A characteristic polynomial for the spin-1/2 XXZ model on two tetrahedra that share an edge

The bonds ⟨ij⟩ are 1–2, 1–3, 1–4, 2–3, 2–4, 3–4, 3–5, 3–6, 4–5, 4–6, 5–6. H = Σ J [Δ SᵢᶻSⱼᶻ − SᵢˣSⱼˣ − SᵢʸSⱼʸ], in the sector whose total Sᶻ is N below its maximum. Enclose the lowest eigenvalue E₀ for
  (a) N = 3; J = 8 on 1–2, 5–6 and 4 elsewhere; Δ = 1
  (b) N = 3; J = 4; Δ = 1
  (c) N = 3; J = 8 on 1–2, 3–4, 5–6 and 4 elsewhere; Δ = 1
  (d) N = 3; J = 4; Δ = 3

Bounds are rounded outwards (lower ones down, upper ones up). Percentages come from the rounded numbers as printed.

(a) No off-diagonal element is positive, so by Perron–Frobenius some ground state is nonnegative and has every symmetry. Up to the site permutations (1 5 2 6), (1 2) and (3 4), and flipping all spins, the amplitudes (with their weights) are ψ₁ on ↓↓↓↑↑↑ (4), ψ₂ on ↓↓↑↑↓↑ (8), ψ₃ on ↓↑↓↑↓↑ (8). The weight w counts the configurations that share an amplitude. H is symmetric for the squared norm Σ wψ², and ⟨H⟩ = Σ wψ(Hψ)/Σ wψ². On the amplitudes, H acts as
  (Hψ)₁ = ψ₁ − 8ψ₂
  (Hψ)₂ = −4ψ₁ − 7ψ₂ − 8ψ₃
  (Hψ)₃ = −8ψ₂ − 15ψ₃
The sums of the principal minors, size by size, are 1 − 7 − 15 = −21; −39 − 15 + 41 = −13; 521. So q(x) = det(x − H) = x³ + 21x² − 13x − 521.

Expand about a whole number just below the spectrum: q(−21 + u) = u³ − 42u² + 428u − 248. The roots u are real because H is Hermitian, and positive because the signs alternate. With cₖ the coefficient of uᵏ, Σ 1/u = −c₁/c₀ and Σ 1/u² = (c₁² − 2c₀c₂)/c₀², and each sum exceeds the term of the lowest root. Σ 1/u = 107/62 gives E₀ ≥ −20.4206 (Newton's step), and Σ 1/u² = (428² − 2·248·42)/248² gives E₀ ≥ −21 + 248/√162352 ≥ −20.3846. The quotient of the sums is a weighted mean of the roots, so E₀ ≤ −21 + 428·248/162352 ≤ −20.3462. The trial state ψ = (2, 5, 7) has Hψ = (−38, −99, −145) and ⟨H⟩ = (−304 − 3960 − 8120)/(16 + 200 + 392) = −387/19 ≤ −20.3684.

Hence −20.3846 ≤ E₀ ≤ −20.3684, a gap of 0.11% of the trial energy's depth below the best unsymmetrized configuration (at −5). Numerically (uncertified) E₀ ≈ −20.3839, so the upper bound has 96% of the slack.

(b) Now
  (Hψ)₁ = −ψ₁ − 8ψ₂
  (Hψ)₂ = −4ψ₁ − 5ψ₂ − 8ψ₃
  (Hψ)₃ = −8ψ₂ − 9ψ₃
The minors add to −1 − 5 − 9 = −15; −27 + 9 − 19 = −37; 307. So q(x) = x³ + 15x² − 37x − 307.

Now q(−17 + u) = u³ − 36u² + 320u − 256. Σ 1/u = 5/4 gives E₀ ≥ −16.2000, and Σ 1/u² = (320² − 2·256·36)/256² gives E₀ ≥ −17 + 256/√83968 ≥ −16.1166. Their quotient gives E₀ ≤ −17 + 320·256/83968 ≤ −16.0243. The trial state ψ = (3, 6, 7) has Hψ = (−51, −98, −111) and ⟨H⟩ = (−612 − 4704 − 6216)/(36 + 288 + 392) = −2883/179 ≤ −16.1061.

Hence −16.1166 ≤ E₀ ≤ −16.1061, a gap of 0.080% of the trial energy's depth below the best unsymmetrized configuration (at −3). Numerically E₀ ≈ −16.1138, so the upper bound has 73% of the slack.

(c) Now
  (Hψ)₁ = −2ψ₁ − 8ψ₂
  (Hψ)₂ = −4ψ₁ − 6ψ₂ − 8ψ₃
  (Hψ)₃ = −8ψ₂ − 18ψ₃
The minors add to −2 − 6 − 18 = −26; −20 + 36 + 44 = 60; 488. So q(x) = x³ + 26x² + 60x − 488.

Now q(−23 + u) = u³ − 43u² + 451u − 281. Σ 1/u = 451/281 gives E₀ ≥ −22.3770, and Σ 1/u² = (451² − 2·281·43)/281² gives E₀ ≥ −23 + 281/√179235 ≥ −22.3363. Their quotient gives E₀ ≤ −23 + 451·281/179235 ≤ −22.2929. The trial state ψ = (2, 5, 9) has Hψ = (−44, −110, −202) and ⟨H⟩ = (−352 − 4400 − 14544)/(16 + 200 + 648) = −67/3 ≤ −22.3333.

Hence −22.3363 ≤ E₀ ≤ −22.3333, a gap of 0.018% of the trial energy's depth below the best unsymmetrized configuration (at −6). Numerically E₀ ≈ −22.33549, so the upper bound has 73% of the slack.

(d) Now
  (Hψ)₁ = ψ₁ − 8ψ₂
  (Hψ)₂ = −4ψ₁ − 11ψ₂ − 8ψ₃
  (Hψ)₃ = −8ψ₂ − 15ψ₃
The minors add to 1 − 11 − 15 = −25; −43 − 15 + 101 = 43; 581. So q(x) = x³ + 25x² + 43x − 581 = (x + 7)(x² + 18x − 83). The lowest root is E₀ = −9 − 2√41 ≈ −21.8062.